Rotational levels of ⁹Be¹⁴N⁺ up to J = 40

For the ³Σ⁻ state of ⁹Be¹⁴N⁺, with electron spin ignored, let ρ = r/(1.587 Å) > 0 be the scaled bond length and z = 1 − 1/ρ. At rotational quantum number J, in cm⁻¹,

H_J = 1.221(−d²/dρ² + J(J + 1)/ρ²) + V, V = 186900z² − 211000z³ − 317000z⁴ − 103000z⁵ + 2500000z⁶.

The constant B = 1.221 belongs to the reduced mass 5.4832 u. V was fitted to B3LYP/def2-TZVPP energies from 1.34 to 2.09 Å (rms error 3 cm⁻¹ about its unrounded minimum) and made to keep a single well outside that range; the rounded numbers define H_J.

Bound the lowest eigenvalue E(J) for J ≤ 40, and the rotational constant B₀ = 1.221⟨1/ρ²⟩ of the J = 0 state. All claims are about this model, not about experiment.

Bounds, including the coefficients of linear ones, the range of B₀'s percentage change and any figure marked "at least", are rounded outwards (lower ones down, upper ones up). Gaps and percentages come from the printed numbers.

By Sturm's theorem V ≥ 107330(z − 0.00054)² − 0.08 for all z < 1. The right side is Kratzer's potential, 107330/ρ² − 214544.1/ρ + 107214. Its 1/ρ² term joins the centrifugal one, leaving a Coulomb problem at any J. With g = 107330/1.221 = 87903.3579 and n = ½ + √(g + (J + ½)²),

E(J) ≥ 107330·0.99946²·(1 − g/n²) − 0.08.

At J = 0, n = 296.985426 and E ≥ 360.9; at J = 40, n = 299.738380 and E ≥ 2314.7. The curve 107000z², also under V and with its own g = 87633.0876, gives a lower bound β on the next level when n is raised by 1.

Trial functions ρ^p exp(−bρ) have rational moments. For J = 0 take p = 388.85 and b = 387, so that (777.7 − k)⟨zᵏ⁺¹⟩ = (3.7 − 2k)⟨zᵏ⟩ + k⟨zᵏ⁻¹⟩ and ⟨z⟩ = 0.00476, ⟨z²⟩ = 0.00129791, ⟨z³⟩ = 1.176×10⁻⁵, ⟨z⁴⟩ = 4.991×10⁻⁶, ⟨z⁵⟩ = 3.31×10⁻⁸ and ⟨z⁶⟩ = 3.20×10⁻⁸. The kinetic energy is 1.221·387²/776.7 = 235.442 and ⟨V⟩ = 242.580 − 2.482 − 1.582 − 0.003 + 0.080. The sum ε, rounded up below, is an upper bound, and with the variance σ² Temple's lower bound is ε − σ²/(β − ε).

J | Kratzer's bound | p | b | ε | σ² | β | Temple's bound
0 | 360.9 | 388.85 | 387 | 474.04 | 568 | 1076.4 | 473.09
10 | 494.2 | 388.1 | 386 | 607.15 | 577 | 1208.5 | 606.18
20 | 868.1 | 386.9 | 384 | 981.21 | 588 | 1579.1 | 980.22
30 | 1477.7 | 385.2 | 381 | 1593.23 | 604 | 2183.2 | 1592.19
40 | 2314.7 | 383 | 377 | 2438.22 | 623 | 3012.6 | 2437.13

At J = 40 the gap between the bounds, relative to the rotational energy 1964, is 6.3% with Kratzer's curve (200 ms) and 0.055% with Temple's (70 ms, given β). Mixing in the powers ρ^(p−2) to ρ^(p+2) gives [2437.9837, 2437.9852], or 7.6×10⁻⁵% (4 ms, given β, p and b), and with ρ^(p−4) to ρ^(p+4) the gap is 1.5×10⁻⁷% (5 ms). Those nine functions give 473.829352 ≤ E(0) ≤ 473.829355, 606.933762 ≤ E(10) ≤ 606.933765, 980.994109 ≤ E(20) ≤ 980.994112, 1593.000284 ≤ E(30) ≤ 1593.000286 and 2437.985007 ≤ E(40) ≤ 2437.985010.

H_J is linear in λ = J(J + 1), so E is a minimum of linear functions and concave in λ. It lies above the chord from λ = 0 to 1640, and below the line given by the J = 0 trial function, whose ⟨1/ρ²⟩ is 774²/(777.7·776.7). For all 41 values of J at once,

473.829 + 1.19765λ ≤ E(J) ≤ 474.04 + 1.21097λ.

At J = 20 (λ = 420) this reads 976.842 ≤ E ≤ 982.6474. The chord loses 4.2 there, against 110 for Kratzer's curve.

B₀ is the slope at λ = 0, so it lies between the slopes of the chords on either side. The operator is just as well defined for the unphysical λ = ±¼. Thirteen functions give E ≥ 473.52662165 at λ = −¼, E ≤ 473.82935429 at 0 and E ≥ 474.13208590 at ¼, so 1.2109264 ≤ B₀ ≤ 1.2109306. Zero-point motion thus changes the rotational constant of ⁹Be¹⁴N⁺ by −0.8251% to −0.8246%. Dunham's first-order estimate, with ω = 2√(1.221·186900) and a₁ = −211000/186900 − 2, is B + 3B²(1 + a₁)/ω = 1.211034, too high by at least 0.00010.

Concavity also makes the rigid rotor E(0) + B₀λ an upper bound. Its certified excess, beside the usual centrifugal estimate (1.221²/186900)λ², is:

J | excess | estimate
10 | [0.09749, 0.09796] | 0.096518
20 | [1.4243, 1.4261] | 1.4071
30 | [6.9906, 6.9946] | 6.8990
40 | [21.7636, 21.7706] | 21.454

At J = 40 the estimate is too low by at least 0.30.

Gaps and ratios use the printed bounds unless stated. Intermediate decimals and uncertified values are each rounded from full precision.